A gap from dropping squares of the density: one C–H σ bond and one C–S π bond of thioacetaldehyde

Thioacetaldehyde (C₂H₄S, SMILES CC=S, with its heavy atoms numbered from the left). Bond lengths in Å: C2–S 1.61; C1–H4 1.09. We keep 4 electrons in 4 localized RHF/cc-pVDZ orbitals, and freeze the other 28. Filled in the mean field: 1 = σ(C1–H4), 2 = π(C2–S). Empty: 3 = π*(C2–S), 4 = σ*(C1–H4).
H = Σ h_pq E_pq + ½ Σ (pq|rs) (E_pq E_rs − δ_qr E_ps), where E_pq = a†_p↑ a_q↑ + a†_p↓ a_q↓. It is defined by these rounded integrals, in millihartree, with h_pq = h_qp and (pq|rs) = (qp|rs) = (rs|pq). Any others are small, and are set to zero.
h11 = −1768, h22 = −1213, h33 = −1023, h44 = −899, h12 = −19, h13 = 20, h14 = −41, h23 = −92, h24 = −18, h34 = −44
(11|11) = 682, (11|22) = 203, (11|33) = 244, (11|44) = 626, (22|22) = 408, (22|33) = 398, (22|44) = 201, (33|33) = 462, (33|44) = 240, (44|44) = 627
(12|12) = 3, (13|13) = 9, (14|14) = 151, (23|23) = 112, (24|24) = 2, (34|34) = 4
(11|12) = −19, (11|13) = −47, (11|14) = −3, (11|23) = 51, (11|24) = 19, (11|34) = −15, (22|12) = 8, (22|13) = 18, (22|14) = 21, (22|23) = −6, (22|24) = −12, (22|34) = 3, (33|12) = 14, (33|13) = 23, (33|14) = 31, (33|23) = 67, (33|24) = −8, (33|34) = −3, (44|12) = −16, (44|13) = −42, (44|14) = −7, (44|23) = 49, (44|24) = 19, (44|34) = −15
(12|13) = 4, (12|14) = 8, (12|23) = 9, (12|24) = −1, (13|14) = −1, (13|23) = 6, (13|24) = −2, (13|34) = 2, (14|23) = 8, (14|24) = −8, (14|34) = −18, (23|24) = 6, (23|34) = −7

The aim is a proved window on the lowest singlet level, with a gap that comes from an operator below H whose levels can be written down. The exact low levels and their states were computed first, by diagonalization. No proof relies on them, but they were used to pose the problem, and help to choose where to start, which bounds to try or keep and when to stop. A ket such as |2ud0⟩ is the normalized, spin-adapted configuration with those occupations n1, n2, …, where u and d are single electrons that raise and lower the running spin by ½ (Condon–Shortley phases, creators in orbital order). Numbers are shown rounded, so 0.00 need not be exactly zero, and bounds are rounded outwards. Any number whose inputs aren't all shown comes from unrounded values, and a list of the lowest or largest may stop within a tie.

Setting up
E₁ ≤ E₂ ≤ … are the levels of H on the 20 singlet configurations of 4 electrons.
Measure energies from ⟨2200|H|2200⟩ = 2h11 + 2h22 + (11|11) + (22|22) + 4(11|22) − 2(12|12) = −2·1768 − 2·1213 + 682 + 408 + 4·203 − 2·3 = −4066. The mean field of |2200⟩, F_pq = h_pq + Σ_r n_r [(pq|rr) − ½(pr|rq)], has F11 = −683, F22 = −402, F33 = 140, F44 = 602, F12 = −30 and F34 = −73, with the rest at most 1 in size.
The lowest diagonal energies:
  |2200⟩ at 0
  ⟨2ud0|H|2ud0⟩ = F33 − F22 − (22|33) + 2(23|23) = 140 + 402 − 398 + 2·112 = 368 (π → π*)
  ⟨2020|H|2020⟩ = 2F33 − 2F22 + (22|22) + (33|33) − 4(22|33) + 2(23|23) = 2·140 + 2·402 + 408 + 462 − 4·398 + 2·112 = 586 (π² → π*²)
  ⟨u2d0|H|u2d0⟩ = F33 − F11 − (11|33) + 2(13|13) = 140 + 683 − 244 + 2·9 = 597 (σ → π*)

A trial state for E₁
Let ψ be the normalized lowest state in a trial space of selected configurations, with the mean μ (an upper bound), the residual r = (H − μ)ψ and the variance σ² = |r|². Select |2200⟩. Then μ = 0.0 and σ² = 36000. Adding a configuration f, with residual r and Δ = H_ff − μ, should lower μ by the second-order gain √(Δ²/4 + r²) − Δ/2 ≈ r²/Δ. Each addition cancels its share of σ², but brings new residuals.
Candidates to add:
  |2020⟩: r = 112, Δ = 586, gain 21, share 35%
  |0202⟩ (σ² → σ*²): r = 151, Δ = 1677, gain 13, share 63%
Add both. Then μ = −33.58 and σ² = 3040. If the first level is E and the second is at least β > μ, then ⟨(H − E)(H − β)⟩ ≥ 0 gives Temple's bound E ≥ μ − σ²/(β − μ), whose last term is the loss.

Dropping every square
For any occupations ν, put ρ_pp = n_p − ν_p and, for p < q, ρ_pq = E_pq + E_qp. With a and b running over these pairs, H = c + Σ u_a ρ_a + W, where W = ½ Σ (a|b) ρ_a ρ_b and u_pq = h_pq + Σ_r [ν_r (pq|rr) − ½(pr|rq)]. Any part of W with a positive definite matrix is a sum of squares and can be dropped, as in Onsager's argument.
Take ν from |2200⟩, so that u_pq = F_pq + ½ Σ_r (ν_r − 1)(pr|rq):
  u11 = −683 + ½(682 + 3 − 9 − 151) = −420.5
  u22 = −402 + ½(3 + 408 − 112 − 2) = −253.5
  u33 = 140 + ½(9 + 112 − 462 − 4) = −32.5
  u44 = 602 + ½(151 + 2 − 4 − 627) = 363
  u13 = 0 + ½(−47 + 9 − 23 + 18) = −21.5
  u23 = 0 + ½(4 − 6 − 67) = −34.5
  u12 = −34.5, u14 = −0.5, u24 = −8, u34 = −61.5
There W has the mean ½ Σ (pq|pq)⟨ρ_pq²⟩ = 9 + 151 + 112 + 2 = 274, so c = −274. The rounded matrix (a|b) is positive definite, by an exact check, once 0.5 is added to each (pq|pq) with p < q. As ρ_pq² ≤ 4, this shows that W ≥ −½·0.5·4·6 = −6. That leaves the one-electron operator 1068 + Σ u_pq E_pq. Rotating the orbitals to diagonalize u turns its diagonal into −429.4, −251.0, −35.5 and 372.4. The lowest fillings in this sector:
  2200, one singlet: 1068 − 2·429.4 − 2·251.0 = −292.8
  2110, one singlet: −292.79 + 251.02 − 35.47 = −77.2
  1210, one singlet: −292.8 + 429.4 − 35.5 = 101.1
So E₁ ≥ −293 and E₂ ≥ −78. With β = −78, which isn't above μ, there's no bound yet.

Keeping squares within bonds
To keep more, split the orbitals into pieces, and keep back from W some squares within single pieces. Borrow ½ε ρ_pq² for each pair across pieces, with ε the least whole number that makes the rest positive definite given Σ ρ_pp = 0. For such a pair u ρ_pq − ½ε ρ_pq² ≥ −(|u| + ε) m, where m can be n_p + n_q, 2 or 4 − n_p − n_q, and we take these for ν_p + ν_q below, at and above 2. What remains is a sum of independent pieces, whose levels add.
The pieces are (1,4) and (2,3). With nothing kept, ε = 1 and level 2 is β = −214, with the second singlet of (2,3). Each round scans a grid of multiples for each square, and a grid of changes to all of them at once. Each row is the best of one scan.
Changing these multiples of squares, with any others as they were (a negative one is borrowed):
  45ρ14²: ε = 4, β = −148
  40(ρ23 + 0.3(ρ33 − ρ22))²: ε = 5, β = −80
  −100(ρ11 + ρ44)²: ε = 0, β = −208
  40ρ14² and 40(ρ23 + 0.3(ρ33 − ρ22))²: ε = 5, β = −4
Keep 40ρ14² and 40(ρ23 + 0.3(ρ33 − ρ22))². Level 2 then has the second singlet of (2,3).
Changing these multiples of squares:
  50ρ14²: ε = 7, β = 1
  35(ρ23 + 0.3(ρ33 − ρ22))²: ε = 4, β = −12
  −10(ρ11 + ρ44)²: ε = 5, β = −4
  45ρ14² and 45(ρ23 + 0.3(ρ33 − ρ22))²: ε = 9, β = −8
Keep 50ρ14². Level 2 then has the second singlet of (2,3).
Changing these multiples of squares:
  45ρ14²: ε = 6, β = −2
  45(ρ23 + 0.3(ρ33 − ρ22))²: ε = 9, β = 0.2
  10(ρ11 + ρ44)²: ε = 7, β = 1
  55ρ14², 45(ρ23 + 0.3(ρ33 − ρ22))² and 10(ρ11 + ρ44)²: ε = 9, β = 9
Keep 55ρ14², 45(ρ23 + 0.3(ρ33 − ρ22))² and 10(ρ11 + ρ44)². Level 2 then has the second singlet of (2,3). Another round finds nothing worth keeping.
Keeping 55ρ14² + 45(ρ23 + 0.3(ρ33 − ρ22))² + 10(ρ11 + ρ44)², an exact check allows ε = 9. The pairs across pieces take c to −369 and the u_pp to −377, −210, −103 and 292.5. Each piece's levels, for 0, 1, 2, … electrons:
  (1,4): 794; 442, 1112; singlets 101, 889, 1458 and triplet 669.5; 357, 1027; 625
  (2,3): 436; 256, 401; singlets 60, 277, 425 and triplet 123; −57, 88; −190
The lowest sums that can be a singlet:
  nothing excited: −369 + 101 + 59.9 = −208.1
  the second singlet of (2,3): −369 + 101 + 276.7 = 8.7
  one electron in (1,4) and three electrons in (2,3): −369 + 442 − 56.6 = 16.4
So E₁ ≥ −209 and E₂ ≥ 8. With β = 8, E₁ ≥ −33.58 − 3040/41.6 = −107.
Keeping the Coulomb terms was also tried, but no try beats the β = −251.5 of a diagonal bound without them (computed), so it isn't used. Treating the lowest few configurations exactly was also tried, and gives β = 246 in the best try (computed), but the simpler bounds above are kept.

Improving the trial state for E₁
Candidates to add:
  |2ud0⟩: r = −0.177·103.2 = −18.3, Δ = 402, gain 0.83, share 11%
  |20ud⟩ (π² → π* σ*): r = 0.177·107.5 + 0.980·8.5 = 27.4, Δ = 1148, gain 0.65, share 25%
  |uudd⟩: r = 0.980·17 − 0.18·14 − 0.087·14 = 13, Δ = 1239, gain 0.14, share 6%
  |ud02⟩: r = 0.980·11.3 + 0.087·49.5 = 15.4, Δ = 1655, gain 0.14, share 8%
  |0220⟩: r = 0.9804·9 − 0.177·3 − 0.0865·4 = 7.95, Δ = 1866, gain 0.034, share 2%
  |0022⟩ (σ² π² → π*² σ*²): r = −0.177·151 − 0.087·112 = −36.5, Δ = 2297, gain 0.58, share 44%
Add all but |uudd⟩ and |0220⟩, the best four of these for the window. Then μ = −35.9 and σ² = 541. So E₁ ≥ −35.9 − 541/43.9 = −48.3. Choosing by gain gives μ = −35.9, σ² = 593, E₁ ≥ −49.5. From here, aim for a window of at most 2 on E₁.
The largest |r| are 14 on |uudd⟩, 9.6 on |0ud2⟩ and 7.6 on |0220⟩. Totals above each cut:
  above 10: one configuration, gain 0.16, share 37%
  above 5: seven configurations, gain 0.35, share 92%
  above 3: 10 configurations, gain 0.38, share 99%
This step's goal is to bring the window on E₁ below 1.8. Of the cuts on |r| that were tried (10 and 5), take the highest that meets the goal. Add all above 5, which takes the trial space from seven to 14 configurations. Then μ = −36.28 and σ² = 50.4. So E₁ ≥ −36.283 − 50.4/44.3 = −37.43.

Result
So E₁ lies in [−37.43, −36.28], a window of 1.15. Diagonalization gives E₁ = −36.327 and E₂ = 305 (computed).
Temple's loss with each β, for the states with σ² = 3040 and 50.4:
  no squares kept, β = −78: no bound
  squares within bonds, β = 8: 73 and 1.1
  the exact E₂, β = 305: 9.0 and 0.15

A second case: one C=S bond of thioacetaldehyde with the three bonds at C2 in one plane

Thioacetaldehyde (C₂H₄S, SMILES CC=S, with its heavy atoms numbered from the left), with the three bonds at C2 in one plane. Bond lengths in Å: C2–S 1.61. We keep 4 electrons in 4 localized RHF/cc-pVDZ orbitals, and freeze the other 28. Filled in the mean field: 1 = σ(C2–S), 2 = π(C2–S). Empty: 3 = π*(C2–S), 4 = σ*(C2–S).
Now H has these integrals:
h11 = −2412, h22 = −1670, h33 = −1446, h44 = −1326, h14 = −65, h23 = −71
(11|11) = 695, (11|22) = 457, (11|33) = 462, (11|44) = 566, (22|22) = 408, (22|33) = 398, (22|44) = 419, (33|33) = 462, (33|44) = 439, (44|44) = 522
(12|12) = 53, (13|13) = 22, (14|14) = 122, (23|23) = 112, (24|24) = 24, (34|34) = 31
(11|14) = 58, (11|23) = 46, (22|23) = −6, (33|14) = 64, (33|23) = 67, (44|14) = 41, (44|23) = 25
(12|13) = 15, (12|24) = −7, (12|34) = 34, (13|24) = 18, (13|34) = 15, (14|23) = 89

The aim is a proved window on the lowest singlet level of one symmetry, with a gap that comes from an operator below H whose levels can be written down. Again the exact levels and states were used to pose the problem, and help to choose the symmetry, where to start, which bounds to try or keep and when to stop.

Setting up
Every term of H conserves the parity of n2 + n3. E₁ ≤ E₂ ≤ … are the levels of H on the 12 singlet configurations of 4 electrons with n2 + n3 even.
Measure energies from ⟨2200|H|2200⟩ = 2h11 + 2h22 + (11|11) + (22|22) + 4(11|22) − 2(12|12) = −2·2412 − 2·1670 + 695 + 408 + 4·457 − 2·53 = −5339. The mean field of |2200⟩ has F11 = −856, F22 = −401, F33 = 140 and F44 = 498.
The lowest diagonal energies:
  |2200⟩ at 0
  ⟨2ud0|H|2ud0⟩ = F33 − F22 − (22|33) + 2(23|23) = 140 + 401 − 398 + 2·112 = 367 (π → π*)
  ⟨2020|H|2020⟩ = 2F33 − 2F22 + (22|22) + (33|33) − 4(22|33) + 2(23|23) = 2·140 + 2·401 + 408 + 462 − 4·398 + 2·112 = 584 (π² → π*²)
  |u20d⟩ at 1032, |2002⟩ at 1100, |udud⟩ at 1170

A trial state for E₁
Select |2200⟩. Then μ = 0.0 and σ² = 55100.
Candidates to add:
  |2020⟩: r = 112, Δ = 584, gain 21, share 23%
  |uudd⟩ (σ π → π* σ*): r = 123, Δ = 1282, gain 12, share 27%
  |udud⟩: r = −107, Δ = 1170, gain 9.7, share 21%
  |0202⟩ (σ² → σ*²): r = 122, Δ = 1905, gain 7.8, share 27%
Add |2020⟩, |udud⟩ and |0202⟩, the best three of these for μ. Then μ = −36.49 and σ² = 8450. Choosing by gain gives μ = −34.4, σ² = 15600. Choosing by share gives μ = −33.7, σ² = 10900.

Dropping every square
Take ν from |2200⟩, so that u_pq = F_pq + ½ Σ_r (ν_r − 1)(pr|rq):
  u11 = −856 + ½(695 + 53 − 22 − 122) = −554
  u22 = −401 + ½(53 + 408 − 112 − 24) = −238.5
  u33 = 140 + ½(22 + 112 − 462 − 31) = −39.5
  u44 = 498 + ½(122 + 24 − 31 − 522) = 294.5
  u23 = 0 + ½(15 − 6 − 67) = −29
  u14 = −2.5
There W has the mean ½ Σ (pq|pq)⟨ρ_pq²⟩ = 22 + 122 + 112 + 24 = 280, so c = −280. The matrix (a|b) is positive definite, by an exact check, so W ≥ 0. That leaves the one-electron operator 1305 + Σ u_pq E_pq. Rotating the orbitals within each symmetry to diagonalize u turns its diagonal into −554.0, −242.6, −35.4 and 294.5. The lowest fillings in this sector:
  2200, one singlet: 1305 − 2·554.0 − 2·242.64 = −288.3
  2110, one singlet: −288.295 + 242.64 − 35.36 = −81.015
  2020, one singlet: −288.3 + 2·242.64 − 2·35.36 = 126.3
So E₁ ≥ −289 and E₂ ≥ −82. With β = −82, which isn't above μ, there's no bound yet.

Keeping squares within bonds
The pieces are (1,4) and (2,3). With nothing kept, ε = 0 and level 2 is β = −81, with the second singlet of (2,3).
Changing these multiples of squares:
  20(ρ14 − 0.1(ρ44 − ρ11))²: ε = 0, β = −42
  20(ρ23 + 0.3(ρ33 − ρ22))²: ε = 0, β = 8
  −100(ρ11 + ρ44)²: ε = 0, β = −81
  10(ρ14 − 0.1(ρ44 − ρ11))², 10(ρ23 + 0.3(ρ33 − ρ22))² and −50(ρ11 + ρ44)²: ε = 0, β = −15
Keep 20(ρ23 + 0.3(ρ33 − ρ22))². Level 2 then has the second singlet of (2,3). Another round finds nothing worth keeping.
Keeping 20(ρ23 + 0.3(ρ33 − ρ22))², an exact check allows ε = 0. The pairs across pieces take c to −280 and the u_pp to −554, −238.5, −39.5 and 294.5. Each piece's levels, for 0, 1, 2, … electrons:
  (1,4): 1108; 554, 1403; singlets −0.01, 848.5, 1697 and triplet 848.5; 294, 1143; 589
  (2,3): 484; 260, 474; singlets 34, 288, 471 and triplet 206; −18, 196; −72
The lowest sums that can be a singlet:
  nothing excited: −280 − 0.01 + 33.8 = −246.2
  the second singlet of (2,3): −280 − 0.01 + 288.3 = 8.3
  the third singlet of (2,3): −280 − 0.01 + 470.8 = 190.8
So E₁ ≥ −247 and E₂ ≥ 8. With β = 8, E₁ ≥ −36.49 − 8450/44.5 = −227.

Keeping the Coulomb terms
For a diagonal bound, keep back C = ½κ Σ (pp|qq) ρ_pp ρ_qq − ½η Σ ρ_pp² from W, and borrow ½ε ρ_pq² for each p < q, with ε large enough that the rest is positive definite given Σ ρ_pp = 0. Since ρ_pq is at most m = 2 − |n_p + n_q − 2| in size, H is at least the diagonal B = c + Σ u_pp ρ_pp + C − Σ |u_pq| m − ½ε Σ m². Scan 21 pairs of κ and η. With β for level 2 of B, these rows have the best pair and some others:
  κ = 0 and η = 0: ε = 0, β = −144
  κ = 0.5 and η = 20: ε = 0, β = −145.5
  κ = 0.8 and η = 5: ε = 238, β = −2086
  κ = 0.8 and η = 10: ε = 107.5, β = −769
  κ = 0.8 and η = 20: ε = 0, β = −134.4
  κ = 0.8 and η = 40: ε = 0, β = −154
  κ = 0.8 and η = 80: ε = 0, β = −194
  κ = 1 and η = 20: ε = 62.5, β = −502
With κ = 0.8 and η = 20, an exact check allows ε = 0, and B is lowest in this sector for these occupations:
  2200, one singlet: −280 + 0 + 0 − 63 + 0 = −343
  2110, one singlet: −280 + 199 + 9.6 − 63 + 0 = −134.4
  2020, one singlet: −280 + 398 + 38.4 − 63 + 0 = 93.4
So E₁ ≥ −343 and E₂ ≥ −135. With β = −135, which isn't above μ, there's no bound yet.

Giving the squares back to the lowest configurations
On |2200⟩, |2ud0⟩, |2020⟩ and |u20d⟩, B is −343, −134, 93 and 519.5, whereas H_ff is 0, 367, 584 and 1032. On the rest, B ≥ 740. Of five such sets of lowest configurations that were tried, this one best combines a wide gap with a small matrix.
Let i and j run over a model space, and on the span of the other configurations let H be at least a diagonal matrix with entries b_f > e. Completing the square in their amplitudes folds them into the effective Hamiltonian M_ij = H_ij − Σ_f H_if H_fj/(b_f − e) (Löwdin's partitioning). As H − e has no more negative eigenvalues than M − e, and M falls as e rises, level k is at least the lesser of e and M's k-th eigenvalue.
Fold into |2200⟩, |2ud0⟩, |2020⟩ and |u20d⟩, with b_f = B_f and e = 275. This e is a round value near the best one, which was found numerically. The largest terms:
  |uudd⟩: couplings 123, 51, 154, −7.3; H_ff = 1282, b_f − e = 465
  |udud⟩: couplings −107, −61, −21, 25; H_ff = 1170, b_f − e = 465
  |u02d⟩: couplings 0, 160, 150, 112; H_ff = 1608, b_f − e = 705
  |0202⟩: couplings 122, 0, 0, −24; H_ff = 1905, b_f − e = 1135
  |0ud2⟩: couplings 0, 122, 0, 160; H_ff = 2264, b_f − e = 1368
  |0022⟩: couplings 0, 0, 122, 0; H_ff = 2473, b_f − e = 1619
Then:
  M11 = 0 − 123²/465 − 107²/465 − 122²/1135 − … = −72
  M22 = 367 − 160²/705 − 122²/1368 − 61²/465 − … = 306
  M33 = 584 − 154²/465 − 150²/705 − 122²/1619 − … = 486
  M44 = 1032 − 160²/1368 − 112²/705 − 25²/465 − … = 993
  M23 = 103 − 160·150/705 − 51·154/465 − 61·21/465 + … = 51
M's lower triangle:
  |2200⟩: −72
  |2ud0⟩: −27, 306
  |2020⟩: 64, 51, 485.6
  |u20d⟩: 9, 109, −22, 993
Its eigenvalues are −82, 280, 504 and 1010. So E₂ ≥ 275. With β = 275, E₁ ≥ −36.49 − 8450/311.5 = −63.7.

Improving the trial state for E₁
Candidates to add:
  |2ud0⟩: r = −0.17·103 − 0.083·61 = −23, Δ = 403, gain 1.3, share 6%
  |uudd⟩: r = 0.979·123 − 0.174·154 − 0.083·163 − 0.0606·154 = 70.8, Δ = 1318, gain 3.8, share 59%
  |u02d⟩ (σ π² → π*² σ*): r = −0.174·150 − 0.083·58 = −31, Δ = 1644, gain 0.58, share 11%
  |0022⟩ (σ² π² → π*² σ*²): r = −0.174·122 − 0.083·107 − 0.061·112 = −36.9, Δ = 2509, gain 0.54, share 16%
Add |uudd⟩, |u02d⟩ and |0022⟩, the best three of these for the window. Then μ = −41.77 and σ² = 1240. So E₁ ≥ −41.767 − 1238/317 = −45.68. Choosing by gain gives μ = −42.35, σ² = 2544, E₁ ≥ −50.37. From here, aim for a window of at most 2 on E₁.
Candidates to add:
  |2ud0⟩: r = −21.8, Δ = 409, gain 1.2, share 38%
  |2002⟩: r = 20.96, Δ = 1142, gain 0.38, share 35%
  |u20d⟩: r = 5.9, Δ = 1074, gain 0.032, share 3%
  |0220⟩: r = 16.8, Δ = 1387, gain 0.20, share 23%
This step's goal is to bring the window on E₁ below 1.8. Steps of one configuration were tried first, but the best falls short of that. Add |2ud0⟩ and |2002⟩, the best two of these for the window. Then μ = −43.40 and σ² = 488. So E₁ ≥ −43.40 − 488/318 = −44.94.

Result
So E₁ lies in [−44.94, −43.4], a window of 1.54. Diagonalization gives E₁ = −43.765 and E₂ = 292 (computed).
Temple's loss with each β, for the states with σ² = 8450 and 488:
  no squares kept, β = −82: no bound
  squares within bonds, β = 8: 190 and 9.5
  Coulomb terms, β = −135: no bound
  folding, β = 275: 27 and 1.5
  the exact E₂, β = 292: 26 and 1.5